Magnetization steps of spins 1 on a closed ladder of 7 rungs with crossed diagonals

All 14 sites have spin s = 1. H = Σ J Sᵢ·Sⱼ over 35 bonds:
J = 1 on the path 1–2–…–14, 1–7, 1–8, 1–9, 1–14, 2–8, 2–9, 2–10, 3–9, 3–10, 3–11, 4–10, 4–11, 4–12, 5–11, 5–12, 5–13, 6–12, 6–13, 6–14, 7–13, 7–14, 8–14
Bound the lowest energy E(S) of each total spin. With M the total Sᶻ, which M are provably the ground state's in H − hM?

Bounds on E(S) are rounded outwards (lower ones down, upper ones up), and the largest ε is rounded up. Gaps, steps and percentages come from the printed numbers.

The polarized state has E(14) = 35×1 = 35. A magnon Σ uᵢS⁻ᵢ lowers this by ε if εuᵢ = Σⱼ J sⱼ(uᵢ − uⱼ). Here Σⱼ J sⱼ is 5 on every site, which leads to ε(ε − 6)⁷(ε³ − 14ε² + 56ε − 56)² = 0. The largest ε is the top root of ε³ − 14ε² + 56ε − 56, just under 7.6039 (2-fold). With each spin split into 2s spins 1/2, magnons are bosons whose hard cores and SᶻSᶻ repulsion (J > 0) only raise the energy, so E(14 − k) ≥ 35 − 7.6039k, and ε is the saturation field.

For S = 7, split H − 4M into solvable pieces and their symmetry images, whose minima add up to a lower bound. S(A) sums the spins on the sites A, and a ⊗ b → c gives the sizes of two spins and of their sum. M′ is a piece's own M:
  −S₁·S₈ is least at 1 ⊗ 1 → 2: −1; likewise S₂·S₉, S₃·S₁₀, S₄·S₁₁, S₅·S₁₂, S₆·S₁₃ and S₇·S₁₄
  0.5 S(1,2,8,9)² − 2M′ is least at spin 1: 0.5×2 − 2×1 = −1 [7 images]
Bonds in several pieces get their full J: 2×1 − 1 = 1 on 1–8 (and bonds equivalent by symmetry). The pieces' fields total 2×2 = 4 on every site. Subtract the squares' s(s+1) terms, 28. The sum is −7×1 − 7×1 − 28 = −42, so at M = S, E(S) ≥ −42 + 4S.

A moment bound minimizes ⟨H⟩ requiring only ⟨O†O⟩ ≥ 0 for spin polynomials O of a given degree (at degree 3, scalars and vectors on connected sites), and that S² acts as S(S+1) in the moments used. From degree 2 it also uses two facts about a sector's lowest state: ⟨[H, Sᵢ·Sⱼ×Sₖ]⟩ = 0, and ⟨[O, [H, O]]⟩ ≥ 0 for O = Σ c Sᵢ·Sⱼ. At S = 7 the sizes are 4 (<0.1 s), 59 (<0.1 s) and 235 (0.2 s) moments. Certified bounds on E(S), with the pieces retuned for each S:
S | multiplets | magnons ≥ | pieces ≥ | degree 1 ≥ | degree 2 ≥ | degree 3 ≥ | trial ≤
13 | 13 | 27.396 | 27.000 | 12.970 | 27.058 | 27.377 | 27.397
12 | 91 | 19.792 | 19.000 | 5.910 | 19.665 | 19.910 | 20.235
11 | 441 | 12.188 | 11.000 | −0.608 | 12.825 | 13.128 | 13.582
10 | 1638 | 4.584 | 4.000 | −6.582 | 6.538 | 6.893 | 7.447
9 | 4914 | −3.020 | −2.000 | −12.014 | 0.806 | 1.201 | 1.837
8 | 12,285 | −10.624 | −8.000 | −16.902 | −4.368 | −3.944 | −3.244
7 | 26,091 | −18.228 | −14.000 | −21.247 | −8.980 | −8.539 | −7.803
6 | 47,619 | −25.832 | −18.000 | −25.049 | −13.022 | −12.578 | −11.805
5 | 75,075 | −33.436 | −22.000 | −28.308 | −16.493 | −16.056 | −15.282
4 | 102,102 | −41.039 | −26.000 | −31.023 | −19.387 | −18.968 | −18.221
3 | 118,482 | −48.643 | −28.500 | −33.196 | −21.649 | −21.296 | −20.624
2 | 113,841 | −56.247 | −29.500 | −34.825 | −23.275 | −23.027 | −22.492
1 | 83,097 | −63.851 | −30.500 | −35.912 | −24.334 | −24.155 | −23.831
0 | 30,537 | −71.455 | −31.500 | −36.455 | −24.856 | −24.696 | −24.657

Relative to the spectrum's width, about 35 + 24.657 = 59.657, the worst gaps to the trial energies are 78% for magnons (at S = 0), 13% for pieces (at S = 3), 24% for degree 1 (at S = 13), 2.0% for degree 2 (at S = 6) and 1.3% for degree 3 (at S = 5).

M = S is lowest wherever its trial energy − hS is below the lower bound − hS′ of every other spin S′. That proves these steps below saturation:
  M = 0 between h = 0 and −24.155 + 24.657 = 0.502
  M = 12 between h = 20.235 − 13.128 = 7.107 and 27.396 − 20.235 = 7.161
  M = 13 between h = 27.397 − 19.91 = 7.487 and 35 − 27.397 = 7.603
The widest of these, at M = 0, spans 6.6% of the saturation field. The table leaves M = 1, 2, 3, 4, 5, 6, 7, 8, 9, 10 and 11 undecided.